Bounds from closed walks for the Hubbard model on the Bernal bilayer of honeycomb lattices at n = 1

Spin-½ electrons move on an infinite two-dimensional lattice with sites A, B, C and D in each cell. Each cell's bonds, with the far end's cell offset in brackets, are of two types:
  α (in the layers): A–B, C–D, B–A(1,0), D–C(1,0), B–A(0,1), D–C(0,1), with t = 1
  β (between the layers): B–C, with t = 0.25
Coordination numbers are 3 for A and D, and 4 for B and C.

  H = −Σ_bonds t T_ij + Σ_sites U d_i,

with T_ij = Σ_σ (c†_iσ c_jσ + h.c.), n_i = n_i↑ + n_i↓ and d_i = n_i↑ n_i↓. Here U = 4. There is n = 1 electron per site, and e is the ground-state energy per site. What do closed walks prove about e and ⟨d⟩?

Bounds are rounded outwards (lower ones down, upper ones up). Gaps come from the printed bounds.

The Langer–Mattis bound. The lattice is bipartite, with A and C on one side and B and D on the other, so averaging over particle–hole conjugation makes every ⟨n_iσ⟩ = ½. Then b_iσ = (2n_i,−σ − 1)c_iσ has {b, b†} = 1 and ⟨{c, b†}⟩ = 0, so c and b obey Pauli's principle as two orbitals would. Since d = (c†b + b†c)/4 + n_σ/2, H is quadratic in them apart from U/4 per site, and a level ε of the hopping matrix gives the block [[ε, 0.5], [0.5, 0]] for each spin. Filling the negative levels gives
  e ≥ 1 − avg √(ε² + 1),
where avg is the mean over that matrix's spectrum. The Fermi sea in a staggered magnetic field ±Δ has ⟨d_i⟩ = ¼ − m_i², m_i being its staggered shift of ⟨n_i↑⟩. With |U|m² ≥ 2Δm − Δ²/|U|,
  e ≤ 1 + Δ²/4 − avg √(ε² + Δ²).

At wave vector k the levels solve ε⁴ − (6.0625 + 4 cos k₁ + 4 cos k₂ + 4 cos(k₁ − k₂))ε² + 15 + 16 cos k₁ + 16 cos k₂ + 2 cos 2k₁ + 4 cos(k₁ + k₂) + 16 cos(k₁ − k₂) + 2 cos 2k₂ + 4 cos(2k₁ − k₂) + 4 cos(k₁ − 2k₂) + 2 cos(2k₁ − 2k₂) = 0. Let w count the walks of j steps to each site, weighted by the product of their t. Then Σw², averaged over the start, is M_2j = avg ε^2j.
  From A (and likewise D), by j:
    1: 1 on B(−1,0), B(0,−1), B. Σw² = 3.
    2: 3 on A; 1 on A(−1,0), A(−1,1), A(0,−1), A(0,1), A(1,−1), A(1,0); 0.25 on C(−1,0), C(0,−1), C. Σw² = 15.1875.
    3: 5.0625 on B(−1,0), B(0,−1), B; 2 on B(−1,−1), B(−1,1), B(1,−1); 1 on B(−2,0), B(−2,1), B(0,−2), B(0,1), B(1,−2), B(1,0); 0.5 on D(−1,−1), D(−1,0), D(0,−1); 0.25 on D(−2,0), D(0,−2), D. Σw² = 24531/256.
  From B (and likewise C), by j:
    1: 1 on A, A(0,1), A(1,0); 0.25 on C. Σw² = 3.0625.
    2: 3.0625 on B; 1 on B(−1,0), B(−1,1), B(0,−1), B(0,1), B(1,−1), B(1,0); 0.25 on D(−1,0), D(0,−1), D. Σw² = 3985/256.
Carried on to j = 6, this gives M_2 = (2 × 3 + 2 × 3.0625)/4 = 3.03125, M_4 = (2 × 15.1875 + 2 × 3985/256)/4 = 7873/512, M_6 ≈ 97.254, M_8 ≈ 686.09, M_10 ≈ 5161.4 and M_12 ≈ 40536. Numbers marked ≈ are rounded from exact fractions, which the later steps use.

In x = ε², the square root has negative even derivatives and positive odd ones. So Gauss's quadrature overestimates its mean, and Radau's, with an extra node at x = 0, underestimates it.
  One Gauss node, at M_2: e ≥ 1 − √(3.03125 + 1) ≥ −1.0078.
  One Radau node, at M_4/M_2 = 7873/1552 with weight M_2²/M_4 ≈ 0.59755, and Δ = 1.5: 1 + 0.5625 − (0.40245) × 1.5 − (0.59755)√(7873/1552 + 2.25) gives e ≤ −0.6581.
More nodes are zeros of the orthogonal polynomials P_(j+1) = εP_j − a_j P_(j−1), with a_j = 3.03125, 6337/3104, ≈3.1106, ≈1.8291, ≈3.1609, ≈2.0373. An equation with ≈ has rounded coefficients, and the nodes solve the exact one. Each sum is of weight × square root, and its bound is certified from unrounded values.
  Gauss, to M_6: 101392x² − 829729x + 956016 = 0 at 1.38743 and 6.79595; 0.69607 × 1.54513 + 0.30393 × 2.79212 ≈ 1.92413, so e ≥ −0.9242.
  Radau, to M_8, Δ = 1.36: x² − 10.013x + 18.708 ≈ 0 at 2.48538 and 7.52714; 0.19961 × 1.36000 + 0.59372 × 2.08206 + 0.20667 × 3.06215 ≈ 2.14048, so e ≤ −0.6780.
  Gauss, to M_10: x³ − 13.173x² + 44.575x − 29.804 ≈ 0 at 0.88415, 4.13280 and 8.15646; 0.50091 × 1.37264 + 0.36843 × 2.26557 + 0.13066 × 3.02596 ≈ 1.91764, so e ≥ −0.9177.
  Radau, to M_12, Δ = 1.34: x³ − 15.211x² + 64.973x − 67.918 ≈ 0 at 1.55116, 5.13839 and 8.52119; 0.11202 × 1.34000 + 0.51401 × 1.82942 + 0.28165 × 2.63325 + 0.09232 × 3.21198 ≈ 2.12863, so e ≤ −0.6797.
Walks of 16 steps give −0.9167 ≤ e ≤ −0.6799, and of 24 or 32 steps give −0.9165 ≤ e ≤ −0.6799, in <0.1 s. By Radau's rule the lower formula is at most −0.9164.

Anderson's bound instead spreads one cell of H − μN over equivalent terms of an operator h on the sites A00 B00 C00 A01 B01 A10, numbered from 1, and takes its lowest level over all particle numbers. Sites are named by position, so B10 is site B of cell (1,0). The best weights, at μ = 2, round to
  h = −3.37(T_12 + T_26)/2 − 2.2 T_24 − 0.43 T_45 − 0.25 T_23 + 2.3(d_1 + d_6)/2 + 5.7 d_4 + 8.36 d_2 − 0.01 d_3 − 0.35 d_5 − 1.15(n_1 + n_6)/2 − 2.85 n_4 − 4.18 n_2 + 0.01 n_3 + 0.17 n_5.
With 0, 1, 2, … electrons the lowest levels are about 0.00, −6.49, −10.67, −11.71, −12.125, −12.158, −12.154, −12.149, −12.124, −11.71, −10.67, −6.49, 0.00. The proved minimum gives e ≥ [−12.1579 + 2 × 4]/4 ≥ −1.0395. A separate certificate, not shown, has less rounded coefficients, and its own minimum over all particle numbers gives −1.0383.
Below, U varies, and the best bounds' gap is relative to |upper bound|.
U | Langer–Mattis | cluster | upper bound | gap
1 | −1.3580 | −1.5306 | −1.3286 | 2.2%
2 | −1.1786 | −1.3469 | −1.0794 | 9.2%
4 | −0.9165 | −1.0383 | −0.6799 | 35%
8 | −0.6133 | −0.6367 | −0.3674 | 67%
16 | −0.3536 | −0.3235 | −0.1879 | 72%
The cluster is better at U = 16. At large U the two formulas tend to −6.0625/|U| and −3.03125/|U|.

Thus, at U = 4, −0.9165 ≤ e ≤ −0.6799. The lower bound comes from walks of 32 steps, by a separate certificate that is not shown. Since e is concave in U with slope ⟨d⟩, the chord to U = 16 gives ⟨d⟩ ≥ (−0.3235 + 0.6799)/12 ≥ 0.029, and that to U = 0 gives ⟨d⟩ ≤ (−0.6799 + 1.5825)/4 ≤ 0.226. The bound −1.5825 at U = 0 is from the same Gauss rule. Uncertified, the lower formula's slope is 0.106, and a mean-field state with about the energy of the upper bound has 0.138.